A donor in an oblate valley and a magnetic field

The masses along x, y and z are 1, 1 and 0.5. In effective atomic units H = ½(p_x + A_x)² + ½(p_y + A_y)² + p_z² − 1/r, with A = ½(−y, x, 0) for a field B = 1. Enclose E, the lowest level with L_z = m = −1 and odd parity under z → −z, in the 3D continuum.

Bounds are rounded outwards (lower ones down, upper ones up), and each ε up to which W ≥ 0 is proved is rounded down. Gaps and percentages come from the printed numbers.

Without the attraction the spectrum starts at E₀ = 0.5, the lowest Landau level.

Lowering every inverse mass to 1 and dropping the harmonic term leaves a Coulomb level with n = 3, so E ≥ −1/(2·1·3²) − 0.5 ≥ −0.5556. The kinetic energy contains ½(p_x² + p_y² + p_z²) and ½p_z². Each can take part of the charge, as a Coulomb problem in 3 and 1 dimensions with n ≥ 3 and 1. Shares in the ratio 9 : 1 give E ≥ −1/20 − 0.5 ≥ −0.5500. From above, the trial function r² e^(−λr) with nℓ = 3d has ⟨H⟩ = (5/7)λ² − (1/3)λ − 0.5 + 1/λ², and λ = 1.2 gives E ≤ 0.8231.

To prove E ≥ ε, show that H − ε has no negative eigenvalue. For a share t of the kinetic energy, write H − ε = [t(p² + λ²)/2 − 1/r] + W. The bracket is diagonal in the Sturmians, which are Coulomb functions with the common exponent λ and ⟨1/r⟩ = 1. Its entries are tλn − 1, with n = radial nodes + ℓ + 1, so only the first few are negative. W is a sum of squares ‖Xψ‖². Projecting each Xψ on a few Sturmians can only lower it, and leaves a finite matrix (Bazley–Fox).

Take t = 1, λ = 0.15 and ε = −0.5113, so that W = 0.125(x² + y²) + 0.5p_z² + 0.00005. Drop the last term, which is positive. Let c₁ to c₈ be ψ's coefficients on (nℓ) = 3d, 4d, 5d, 5g, 6d, 6g, 7d, 7g. The bracket is nonnegative on all others, and on these it gives
  −0.55c₁² − 0.4c₂² − 0.25c₃² − 0.25c₄² − 0.1c₅² − 0.1c₆² + 0.05c₇² + 0.05c₈².
Projected on n ≤ 5, the term in x² + y² adds
  888.89(c₁ − (√6/2)c₂ + (√21/7)c₃ − (5√14/28)c₄ − (√14/28)c₅ + (√35/28)c₆)²
  + 1333.3(c₂ − (3√14/7)c₃ + (5√21/63)c₄ + (3√21/14)c₅ − 0.74757c₆ − (√21/21)c₇ + 0.26972c₈)²
  + 577.78(c₃ − (31√6/52)c₅ + (3√6/13)c₇)²
  + 668.72(c₄ − (7√10/26)c₆ + (2√55/65)c₈)²
  + 134.62(c₅ − (2/3)c₇)²
  + 430.91(c₆ − (√22/11)c₈)².
The term in p_z² adds
  0.095000(c₁ + (17√6/114)c₂ − 0.11485c₃ − 0.70332c₄ − (2√14/133)c₅ − (5√35/133)c₆)²
  + 0.10066(c₂ + (9√14/119)c₃ + (2√21/357)c₄ − (4√21/119)c₅ − 0.60888c₆)²
  + 0.068067(c₃ + (√6/27)c₄ + (√6/4)c₅ + (2√15/27)c₆)²
  + 0.041667(c₄ + (√10/10)c₆)²
  + 0.037500(c₅)²
  + 0.037500(c₆)².
The sum has the diagonal 888, 2666, 4387, 1242, 2668, 1700, 308, 210. Eliminating c₈ down to c₁ gives the pivots 210, 279, 86.4, 205, 2.65, 98.6, 39.3, 0.980. With no negative pivots, E ≥ −0.5113.

Now every square is projected on n ≤ N + 1 and ℓ ≤ max ℓ + 1. The upper bound is Rayleigh–Ritz's on n ≤ N, with its own λ, and both are checked in interval arithmetic.
N | max ℓ | functions | λ | t | lower | upper | gap/binding | seconds, given λ
3 | 2 | 1 | 1.4 | 0.12 | 0.262 | 0.83 | 4.0 | 0.03
4 | 3 | 2 | 1.4 | 0.103 | 0.296 | 0.76 | 3.2 | 0.03
5 | 4 | 4 | 1.3 | 0.097 | 0.320 | 0.53 | 1.5 | 0.04
7 | 6 | 9 | 1.3 | 0.088 | 0.337 | 0.433 | 0.67 | 0.04
9 | 8 | 16 | 1.3 | 0.083 | 0.346 | 0.395 | 0.34 | 0.04
12 | 11 | 30 | 1.5 | 0.069 | 0.3517 | 0.377 | 0.18 | 0.04
16 | 15 | 56 | 1.5 | 0.068 | 0.3553 | 0.3627 | 0.052 | 0.05
22 | 19 | 108 | 2 | 0.047 | 0.35634 | 0.3586 | 0.016 | 0.07
30 | 23 | 198 | 2.5 | 0.034 | 0.356573 | 0.35724 | 0.0047 | 0.2
42 | 29 | 378 | 3 | 0.026 | 0.356634 | 0.35675 | 8.1e-4 | 0.2
57 | 37 | 684 | 3 | 0.026 | 0.356642 | 0.356654 | 8.4e-5 | 0.7
The binding energy obeys 0.143346 ≤ E₀ − E ≤ 0.143358, and relative gaps use its lower end. The earlier lower bounds fall short of the best upper one by 636% (heaviest mass), 632% (split charge) and 605% (the worked projection).

At N = 30 and ε = 0.356573, W = 0.483|p_x − ip_y − ½i(x − iy)|² + 0.00425(x² + y²) + 0.983p_z² + 0.003177. Without the term in |p_x − ip_y − ½i(x − iy)|², the bound is 0.342; without x² + y², the bound is 0.339; without p_z², the bound is −0.02.

Keeping only the lowest angular momenta, at N = 30 and the same λ, with t searched afresh:
max ℓ | its weight in ψ at N = 57 (uncertified) | lower | upper
2 | 0.4077 | 0.260 | 0.74
4 | 0.2923 | 0.314 | 0.51
6 | 0.1558 | 0.344 | 0.427
8 | 0.0762 | 0.3499 | 0.393
10 | 0.0361 | 0.3530 | 0.376

At N = 30 and λ = 2.5, a small t leaves more Sturmians with tλn < 1, and a large t makes W ≥ 0 fail sooner:
t | 1/(tλ) | W ≥ 0 is proved up to ε = | lower
0.003 | 133 | 0.4876 | none found
0.009 | 44.4 | 0.4628 | none found
0.02 | 20.0 | 0.4175 | 0.356580
0.034 | 11.8 | 0.3597 | 0.356573
0.068 | 5.88 | 0.2195 | 0.219

The best Ritz function's moments (uncertified), with the first trial's in brackets, are ⟨1/r⟩ ≈ 0.229 (0.400), ⟨x² + y²⟩ ≈ 3.88 (5.56), ⟨z²⟩ ≈ 30.3 (4.17), ⟨p_x² + p_y²⟩ ≈ 1.03 (0.823) and ⟨p_z²⟩ ≈ 0.0843 (0.617).

Other levels, bounded the same way:
sector | level | lower | upper | level − E ≥ | ≤
m = 0, even in z | 1 | −0.19012 | −0.19006 | −0.54678 | −0.54670
m = 0, odd in z | 1 | 0.33131 | 0.33133 | −0.02535 | −0.02531
m = −1, even in z | 1 | 0.09655 | 0.09656 | −0.26011 | −0.26008

The sector's lowest level of H + gp_z² is concave in g, and its slope is the mean ⟨p_z²⟩. So the chords between lower bounds at ±g and E ≤ 0.356654 enclose that mean.
g | lower at g | lower at −g | mean ≥ | ≤
0.3 | 0.377875 | 0.325210 | 0.070 | 0.105
0.03 | 0.359120 | 0.354066 | 0.0822 | 0.0863
0.003 | 0.356894 | 0.356388 | 0.0800 | 0.0887